The low levels of NeH₆¹⁵⁺ as a centred octahedron

Nucleus 1 (charge 10) is at the origin; nuclei 2–7 (charge 1) are 2 from the origin along ±x, ±y and ±z. They are held fixed. An electron in ℝ³, at distances r₁, …, r₇ from them, has H = −½Δ − 10/r₁ − 1/r₂ − … − 1/r₇ in atomic units. Which levels lie below −7.22, and in what order?

Bounds are rounded outwards (lower ones down, upper ones up). Gaps come from the printed bounds.

The point group Oh makes the sites within {2–7} equivalent. Its 10 symmetry sectors are named here by a function that belongs to each, about the centroid, (s) being the invariant one; (x²−y²) is 2-fold, and (x,y,z) and (xy) are 3-fold. The second level of (s) is called 2(s). One s orbital on each of the 7 sites spans 2×(s), (x,y,z) and (x²−y²).

Charge 10 alone has shells at −50, −25/2 and −50/9, and the others add −3.00 at its site. First-order perturbation theory within each shell is uncertified, and its states, described in brackets, needn't resemble the true ones. Matched to each sector's levels by rank, it puts 1(s) (1s) near −53.00, 1(x,y,z) (2p) near −15.50, 2(s) (2s) near −15.50, 1(x²−y²) (3d) near −8.618, 2(x,y,z) (3p) near −8.538, 3(s) (3s) near −8.529 and 1(xy) (3d) near −8.504.

By Birman–Schwinger, the levels below −(3.8)²/2 are as many as the eigenvalues above 3.8 of Σ ZᵢPᵢₙ/n, where Zᵢ is site i's charge and Pᵢₙ projects on its shell n of Sturmians (hydrogen orbitals with exponent 3.8) in the inner product of −½Δ + 7.22. Past shell N, replacing 1/n by 0 can only lower that count, and by 1/(N+1) only raise it. The larger count is finite once 16/(N+1) < 3.8, from N = 4 on. Interval arithmetic gives these numbers of levels in each sector, and of states in all:
N | (s) | (x,y,z) | (xy) | (x²−y²) | others | states | time
2 | ≥2 | ≥1 | ≥0 | ≥0 | ≥0 | ≥5 | 9 ms
3 | ≥2 | ≥1 | ≥0 | ≥0 | ≥0 | ≥5 | 10 ms
4 | 2–4 | 1–3 | 0–1 | 0–2 | 0 | 5–20 | 30 ms
6 | 3 | 2 | 0–1 | 1 | 0 | 11–14 | 40 ms
8 | 3 | 2 | 1 | 1 | 0 | 14 | 70 ms
So exactly 14 states, not counting spin, lie below −7.22.

Moving the exponent from 3.8 until a count changes encloses each level E.
level | N=4 (70 ms) | N=8 (0.1 s) | N=16 (1.7 s) | functions | last gap/(−E)
1(s) | [−62.8, −49.9] | [−56.9, −50.0] | [−54.0, −51.7] | 322 | 4%
2(s) | [−19.3, −12.8] | [−16.7, −14.9] | [−15.90, −15.14] | 322 | 5%
3(s) | [−10.6, −6.7] | [−9.12, −8.27] | [−8.76, −8.41] | 322 | 4%
1(x,y,z) | [−19.3, −12.6] | [−16.3, −14.0] | [−15.59, −15.30] | 752 | 2%
2(x,y,z) | [−10.5, −6.7] | [−9.05, −7.91] | [−8.64, −8.43] | 752 | 2%
1(xy) | [−10.4, −6.3] | [−8.68, −7.98] | [−8.516, −8.480] | 656 | 0.4%
1(x²−y²) | [−10.5, −6.3] | [−8.79, −8.15] | [−8.641, −8.609] | 522 | 0.4%
Of 17 pairs of levels in different sectors, these columns order 10, 10 and 11. N = 16 proves 1(s) < (2(s), 1(x,y,z), overlapping) < (3(s), 1(x²−y²), 2(x,y,z), 1(xy), not fully ordered).

The counts are also what Lehmann's method needs. If (H−λ)(H+7.22) is negative on the span of m independent trial functions of a sector, the top m of its counted levels lie above λ. With Ritz's upper bounds, even-tempered s, p, d and f Gaussians of that symmetry give
1(s) in [−53.0016, −52.9999], 2(s) in [−15.5017, −15.4999] and 3(s) in [−8.5687, −8.5589] (96 functions, 9.3 s);
1(x,y,z) in [−15.50090, −15.49991] and 2(x,y,z) in [−8.5673, −8.5620] (113 functions, 40 s);
1(xy) in [−8.5115, −8.5070] (54 functions, 21 s);
1(x²−y²) in [−8.6360, −8.6331] (84 functions, 36 s).
Taking the better of each pair of bounds, 1(s) < (2(s), 1(x,y,z), overlapping) < 1(x²−y²) < (3(s), 2(x,y,z), overlapping) < 1(xy).

Among the pairs of levels in different sectors that the first-order estimate orders, these bounds confirm 15 and reverse none.

With all lengths times 0.5, N = 16 gives 1(s) in [−56.34, −55.49], 2(s) in [−18.63, −18.28], 1(x,y,z) in [−18.503, −18.457], 1(x²−y²) in [−11.5426, −11.5370], 2(x,y,z) in [−10.692, −10.632], 3(s) in [−10.53, −10.23] and 1(xy) in [−10.7979, −10.7941]. So on the way 2(x,y,z) crosses 1(xy) and 3(s) crosses 1(xy).